Building Bazley's bound for ¹Σ⁺, ³Σ⁺ and ³Π in HeH₅⁵⁺ (line, R = 2 bohr)

Two electrons move in the continuum around fixed nuclei: H(1), He, H(2), H(3), H(4) and H(5) lie on a line in that order, with spacing R, where R = 2. In atomic units Ĥ = h₁ + h₂ + 1/r₁₂, with h = −∇²/2 − 1/r_H(1) − 2/r_He − 1/r_H(2) − 1/r_H(3) − 1/r_H(4) − 1/r_H(5). Energies omit the nuclear repulsion, 3·1/2 + 2·2/2 + 3·1/4 + 2/4 + 2·1/6 + 2/6 + 1/8 + 2/8 + 1/10 ≈ 5.892. The point group is C∞v, of whose rotations about the z axis only multiples of 45° are used to sort the states. In each of the sectors ¹Σ⁺ (totally symmetric), ³Σ⁺ and ³Π (transforming like x), the levels are E₀ ≤ E₁ ≤ …, with each multiplet counted once. Which configurations carry the lower bound on E₀?

Bounds are rounded outwards (lower ones down, upper ones up). Gaps and percentages come from the printed numbers.

The states of h below −1.02 are counted by the eigenvalues above 1 of its Birman–Schwinger kernel. Expanding that in 1710 Sturmians, with a bound on the rest, shows that eigenvalue number 26 is at most 0.995, so there are only 25: 11×σ + 5×π + 2×δ. Gaussian orbitals |i⟩ approximate those, and 2×π + 5×σ more, marked °, allow for correlation. Bounds on their residuals prove h ≥ Σ eᵢ|i⟩⟨i| − 1.02(1 − P), where P projects on all 34. These are the main ones used below, with their radius about the centre of charge, their mean inverse distance from each kind of centre (which shows where they sit) and their e:

orbital | √⟨r²⟩ | ⟨1/r_H(1)⟩ | ⟨1/r_He⟩ | ⟨1/r_H(2)⟩ | ⟨1/r_H(3)⟩ | ⟨1/r_H(4)⟩ | ⟨1/r_H(5)⟩ | e
1σ | 2.67 | 0.50 | 1.99 | 0.52 | 0.25 | 0.17 | 0.13 | −3.567
2σ | 1.71 | 0.25 | 0.45 | 0.98 | 0.72 | 0.34 | 0.20 | −2.569
3σ | 2.93 | 0.24 | 0.33 | 0.53 | 0.68 | 0.72 | 0.33 | −2.281
4σ | 4.16 | 0.85 | 0.52 | 0.32 | 0.30 | 0.36 | 0.24 | −2.046
5σ | 3.8 | 0.37 | 0.39 | 0.42 | 0.57 | 0.53 | 0.46 | −1.913
1π | 2.9 | 0.34 | 0.58 | 0.48 | 0.29 | 0.19 | 0.14 | −1.840
2π | 3.0 | 0.25 | 0.34 | 0.39 | 0.44 | 0.32 | 0.21 | −1.572
6σ | 4.2 | 0.21 | 0.35 | 0.36 | 0.35 | 0.41 | 0.57 | −1.551
7σ | 4.0 | 0.28 | 0.31 | 0.43 | 0.32 | 0.38 | 0.40 | −1.486
3π | 3.9 | 0.25 | 0.29 | 0.33 | 0.33 | 0.36 | 0.26 | −1.350
9σ | 4.6 | 0.38 | 0.41 | 0.37 | 0.33 | 0.35 | 0.23 | −1.171
4π | 4.7 | 0.28 | 0.32 | 0.29 | 0.25 | 0.25 | 0.21 | −1.157
5π | 4.4 | 0.21 | 0.27 | 0.28 | 0.29 | 0.23 | 0.19 | −1.102
11σ | 5.5 | 0.35 | 0.36 | 0.29 | 0.23 | 0.19 | 0.15 | −1.051
7π° | 3.7 | 0.30 | 0.65 | 0.50 | 0.29 | 0.18 | 0.14 | −0.609
15σ° | 4.3 | 0.47 | 0.94 | 0.45 | 0.26 | 0.32 | 0.20 | −0.455
16σ° | 3.7 | 0.33 | 1.31 | 0.59 | 0.32 | 0.26 | 0.47 | −0.289

Without repulsion a configuration has its bare energy, the sum of its e. A state with an electron outside P is only known to lie above −3.567 − 1.02 = −4.587, a ceiling on every bound from these orbitals. Bazley's projection restores part of the repulsion: by Cauchy–Schwarz, 1/r₁₂ is at least the operator that is (Q r₁₂ Q)⁻¹ on a set Q of configurations and 0 elsewhere, so that replacement lowers every level. A bound is set either by an eigenvalue of the matrix inside Q or by something left outside. Q starts from the lowest configuration. Each later step adds the lowest one outside if that holds the bound down, and otherwise the one that gains most at that step. The first few give a certificate: with their bare energies D on a diagonal and a rounded matrix M ≥ Q r₁₂ Q, completing squares in D + M⁻¹ − x leaves as many negative ones as there are eigenvalues below x. That is done with the exact M⁻¹ and shown rounded, without terms under 0.0005, and rounding M and x can leave it a little below the table's row for the same configurations. The conclusions use each table's last row, and not these short certificates.

¹Σ⁺ has 16·17/2 (σ⊗σ) + 7·8/2 (π⊗π) + 2·3/2 (δ⊗δ) = 167 configurations. From above, 256 correlated Gaussians give −6.0482, which leaves 1.0858 to recover from bare (1σ)².

added to Q | its bare energy | bound set by | E₀ ≥ | recovered
(1σ)² | −3.567 − 3.567 = −7.134 | Q's matrix | −6.233 | 83.0%
1σ 4σ | −3.567 − 2.046 = −5.613 | Q's matrix | −6.225 | 83.7%
1σ 5σ | −3.567 − 1.913 = −5.480 | Q's matrix | −6.214 | 84.7%
1σ 16σ° | −3.567 − 0.289 = −3.856 | Q's matrix | −6.209 | 85.2%
1σ 6σ | −3.567 − 1.551 = −5.118 | Q's matrix | −6.204 | 85.7%
1σ 11σ | −3.567 − 1.051 = −4.618 | Q's matrix | −6.197 | 86.3%
1σ 15σ° | −3.567 − 0.455 = −4.022 | Q's matrix | −6.191 | 86.8%
all 167 |  | Q's matrix | −6.135 | 92.0%

For the first three, with x = −6.216:

rows of M | rows of M⁻¹, to four decimals | diagonal of D + M⁻¹ − x
1.111  −0.216  −0.208 | 0.9323  0.0963  0.0718 | 0.0143
−0.216  3.152  −1.424 | 0.0963  0.3787  0.1213 | 0.9817
−0.208  −1.424  4.611 | 0.0718  0.1213  0.2576 | 0.9936

The quadratic form is about 0.994(v₃ + 0.072v₁ + 0.122v₂)² + 0.967(v₂ + 0.091v₁)² + 0.0011v₁². Outside Q nothing is below 1σ 2σ at −6.136, so E₀ ≥ −6.216, against the table's −6.214.

³Σ⁺ has 16·15/2 (σ⊗σ) + 7·6/2 (π⊗π) + 2·1/2 (δ⊗δ) = 142 configurations. From above, 256 correlated Gaussians give −5.7807, which leaves 0.3553 to recover from bare 1σ 2σ.

added to Q | its bare energy | bound set by | E₀ ≥ | recovered
1σ 2σ | −3.567 − 2.569 = −6.136 | 1σ 3σ | −5.848 | 81.1%
1σ 3σ | −3.567 − 2.281 = −5.848 | Q's matrix | −5.808 | 92.3%
2σ 4σ | −2.569 − 2.046 = −4.615 | Q's matrix | −5.807 | 92.6%
2σ 3σ | −2.569 − 2.281 = −4.850 | Q's matrix | −5.805 | 93.2%
2σ 9σ | −2.569 − 1.171 = −3.740 | Q's matrix | −5.804 | 93.4%
2σ 15σ° | −2.569 − 0.455 = −3.024 | Q's matrix | −5.804 | 93.4%
1σ 7σ | −3.567 − 1.486 = −5.053 | Q's matrix | −5.803 | 93.7%
all 142 |  | Q's matrix | −5.800 | 94.6%

For the first three, with x = −5.808:

rows of M | rows of M⁻¹, to four decimals | diagonal of D + M⁻¹ − x
3.01  −1.00  −0.32 | 0.3629  0.0829  0.0292 | 0.0349
−1.00  4.42  −0.12 | 0.0829  0.2454  0.0130 | 0.2054
−0.32  −0.12  4.31 | 0.0292  0.0130  0.2346 | 1.4276

The quadratic form is about 1.428(v₃ + 0.020v₁ + 0.009v₂)² + 0.205(v₂ + 0.403v₁)² + 0.0010v₁². Outside Q nothing is below 1σ 4σ at −5.613, so E₀ ≥ −5.808, against the table's −5.807.

³Π has 16·7 (σ⊗π) + 7·2 (π⊗δ) = 126 configurations. From above, 256 correlated Gaussians give −4.9614, which leaves 0.4456 to recover from bare 1σ 1π.

added to Q | its bare energy | bound set by | E₀ ≥ | recovered
1σ 1π | −3.567 − 1.840 = −5.407 | 1σ 2π | −5.139 | 60.1%
1σ 2π | −3.567 − 1.572 = −5.139 | Q's matrix | −4.998 | 91.8%
1σ 4π | −3.567 − 1.157 = −4.724 | Q's matrix | −4.996 | 92.2%
1σ 7π° | −3.567 − 0.609 = −4.176 | Q's matrix | −4.995 | 92.5%
1σ 5π | −3.567 − 1.102 = −4.669 | Q's matrix | −4.992 | 93.1%
4σ 1π | −2.046 − 1.840 = −3.886 | Q's matrix | −4.991 | 93.4%
1σ 3π | −3.567 − 1.350 = −4.917 | Q's matrix | −4.991 | 93.4%
all 126 |  | Q's matrix | −4.981 | 95.6%

For the first three, with x = −4.998:

rows of M | rows of M⁻¹, to four decimals | diagonal of D + M⁻¹ − x
2.35  −0.57  −0.41 | 0.4499  0.0684  0.0447 | 0.0409
−0.57  3.92  −0.26 | 0.0684  0.2665  0.0215 | 0.1255
−0.41  −0.26  4.52 | 0.0447  0.0215  0.2265 | 0.5005

The quadratic form is about 0.501(v₃ + 0.089v₁ + 0.043v₂)² + 0.125(v₂ + 0.534v₁)² + 0.0015v₁². Outside Q nothing is below 1σ 3π at −4.917, so E₀ ≥ −4.998, against the table's −4.996.

Taking out of the full Q every configuration with an orbital of one symmetry lowers the bounds by:

orbitals | ¹Σ⁺ | ³Σ⁺ | ³Π
σ | 0.999 (to bare (1σ)²) | 0.336 (to bare 1σ 2σ) | 0.426 (to bare 1σ 1π)
π | 0.019 | 0.001 | 0.426 (to bare 1σ 1π)
δ | under 0.001 | under 0.001 | 0.002

The full bounds took 63 s. In the vector that attains each (uncertified), the slack comes from the projected repulsion and from replacing h by e. Those two parts reach from the unrounded bound up to that vector's own true energy, and so need not add up to the gap to the Gaussians' upper bound. That gap is also given relative to the ionization energy (the ion's ground energy, from a separate trial function, less this level's upper bound: −3.552 + 6.048 = 2.496 for ¹Σ⁺, −3.552 + 5.780 = 2.228 for ³Σ⁺, −3.552 + 4.961 = 1.409 for ³Π).

sector | leading weights | true − projected repulsion | ⟨h₁ + h₂⟩ − bare | gap
¹Σ⁺ | (1σ)² 0.919, 1σ 2σ 0.048, 1σ 4σ 0.013 | 0.9684 − 0.8880 = 0.0804 | 0.0263 | 0.0868 (3.5%)
³Σ⁺ | 1σ 2σ 0.834, 1σ 3σ 0.162, 1σ 4σ 0.00067 | 0.2887 − 0.2869 = 0.0018 | 0.0173 | 0.0193 (0.87%)
³Π | 1σ 1π 0.708, 1σ 2π 0.269, 1σ 3π 0.011 | 0.3426 − 0.3384 = 0.0042 | 0.0167 | 0.0196 (1.4%)